Free energy of the spin-½ Ising ferromagnet in a tilted field on the Shastry–Sutherland lattice with two types of bond at T = 3

The infinite Shastry–Sutherland lattice has sites A, B, C and D in each cell (x,y). With a bare letter meaning cell 0, the bonds of type 1 are the translates of A–B, A–B(−1,0), A–C, A–C(0,−1), B–D, B–D(0,−1), C–D and C–D(−1,0); those of type 2 are the translates of A–D(−1,−1) and B–C. Each site has Pauli matrices X, Y, Z, and H is the sum of −ZᵢZⱼ over bonds of type 1, −(1/2) ZᵢZⱼ over bonds of type 2 and −2 Xᵢ − Zᵢ over sites. Bound f = −T ln tr e^(−H/T) per site.

Bounds are rounded outwards (lower ones down, upper ones up). Gaps and their scale Δ come from the printed numbers, and Δ is rounded up.

Cover the lattice with copies of a tile of N sites. The product of their Gibbs states gives Nf ≤ −T ln tr e^(−H_tile/T) + ⟨cut bonds⟩ (Gibbs–Bogoliubov). For a lower bound, put bonds related by H's symmetries in one class, and divide each coupling in the tile by the share of its class that the tiles keep. H is then the mean of that tiling's symmetric images, and as f is concave in H, Nf is at least the scaled tile's free energy.

The tile 1 = A, 2 = B, 3 = C, 4 = D has these levels.
−10.941, −5.940, −4.607, (1 − 4√5)/2, −3.516, −2.228, −0.302, 1/2 (×2), 0.638, 2.090, 3.181, 4.409, (1 + 4√5)/2, 6.325, 8.890
With them unrounded, the trace is e^(3.65) + e^(1.98) + e^(1.54) + e^(1.32) + e^(1.17) + … ≈ 64.38, and the cut bonds add −1.098, so f ≤ −3.3981. Scaling 1–2, 1–3, 2–3, 2–4, 3–4 by 2 makes the trace e^(4.825) + e^(2.54) + e^(1.60) + e^(1.52) + e^(1.16) + … ≈ 157.2, so f ≥ −3.7932.

These are the bounds from the tiles found to keep the most squared coupling, with times that leave out that search.
N | bonds kept | f ≥ | f ≤ | time
4 | 5 of 10 | −3.7932 | −3.3981 | 0.01 s
8 | 12 of 20 | −3.7566 | −3.5006 | 0.08 s

Now order the sites by y, then x, then letter. Give each a shield, a few earlier sites, and let h be its bonds to earlier sites plus its field. By strong subadditivity, f is at least the mean over sites of ⟨h⟩ − T[S(site and shield) − S(shield)]. Each term alone is at least −T ln λmax(R), where R is e^(−h/T) traced over the site.
A has the earlier neighbours B(−1,0), C(0,−1), D(−1,−1), and R has eigenvalues 2.491 (×3), 2.736 (×3), 3.251, 4.094. Its shield then grows by D(−1,0).
B has the earlier neighbours A, D(0,−1), and R has eigenvalues 2.582 (×3), 3.627. Its shield then grows by C(1,−1), D(−1,0).
C has the earlier neighbours B, A, D(−1,0), and R has eigenvalues 2.491 (×3), 2.736 (×3), 3.251, 4.094. Its shield then grows by C(1,−1).
D has the earlier neighbours C, B, and R has eigenvalues 2.582 (×3), 3.627. Its shield then grows by C(1,−1), D(1,−1).
So −(3/4) ln(4.094 × 3.627 × 4.094 × 3.627) gives f ≥ −4.05. The Markov entropy decomposition instead minimizes that mean over density matrices that agree wherever their images under H's symmetries overlap, with shields grown to k sites. Its gap to the best tiling's f ≤ −3.5006 is given relative to Δ = 1.63, the most that the best lower bound lets f lie below −T ln 2.
k | unknown averages | f ≥ | gap/Δ | time
2 | 147 | −3.7258 | 14% | 0.2 s
3 | 295 | −3.7171 | 13% | 0.4 s
4 | 1497 | −3.7080 | 13% | 9 s

These are some uncertified averages in the density matrices that attain those bounds, with a dash where none of them holds the sites.
average | k = 2 | k = 3 | k = 4
⟨ZZ⟩ on A, B | 0.730 | 0.734 | 0.742
⟨ZZ⟩ on A, D(−1,−1) | 0.705 | 0.720 | 0.735
⟨X⟩ on A | 0.366 | 0.366 | 0.364
⟨Z⟩ on A | 0.809 | 0.826 | 0.845
⟨ZZ⟩ on B(−1,0), C(0,−1) | 0.867 | 0.703 | 0.722
⟨ZZ⟩ on A, D(0,−1) | 0.865 | 0.859 | 0.730
⟨ZZ⟩ on A, C(1,−1) | – | 0.715 | 0.718
⟨ZZ⟩ on B, D(−1,0) | 0.745 | 0.758 | 0.721
⟨ZZ⟩ on C, C(1,−1) | – | 0.826 | 0.722

With translations as the only lattice symmetry, k = 2 gives −3.7336. For comparison, the high-temperature series −T ln 2 − (57/16)T⁻¹ − (11/4)T⁻² − (501/128)T⁻³ is no bound. It is set beside the bounds on f here.
T | k = 2 ≥ | tiles ≤ | series
12 | −8.687 | −8.600 | −8.636
6 | −4.941 | −4.776 | −4.847
3 | −3.726 | −3.500 | −3.717
3/2 | −3.615 | −3.495 | −5.797
3/4 | −3.615 | −3.519 | −19.437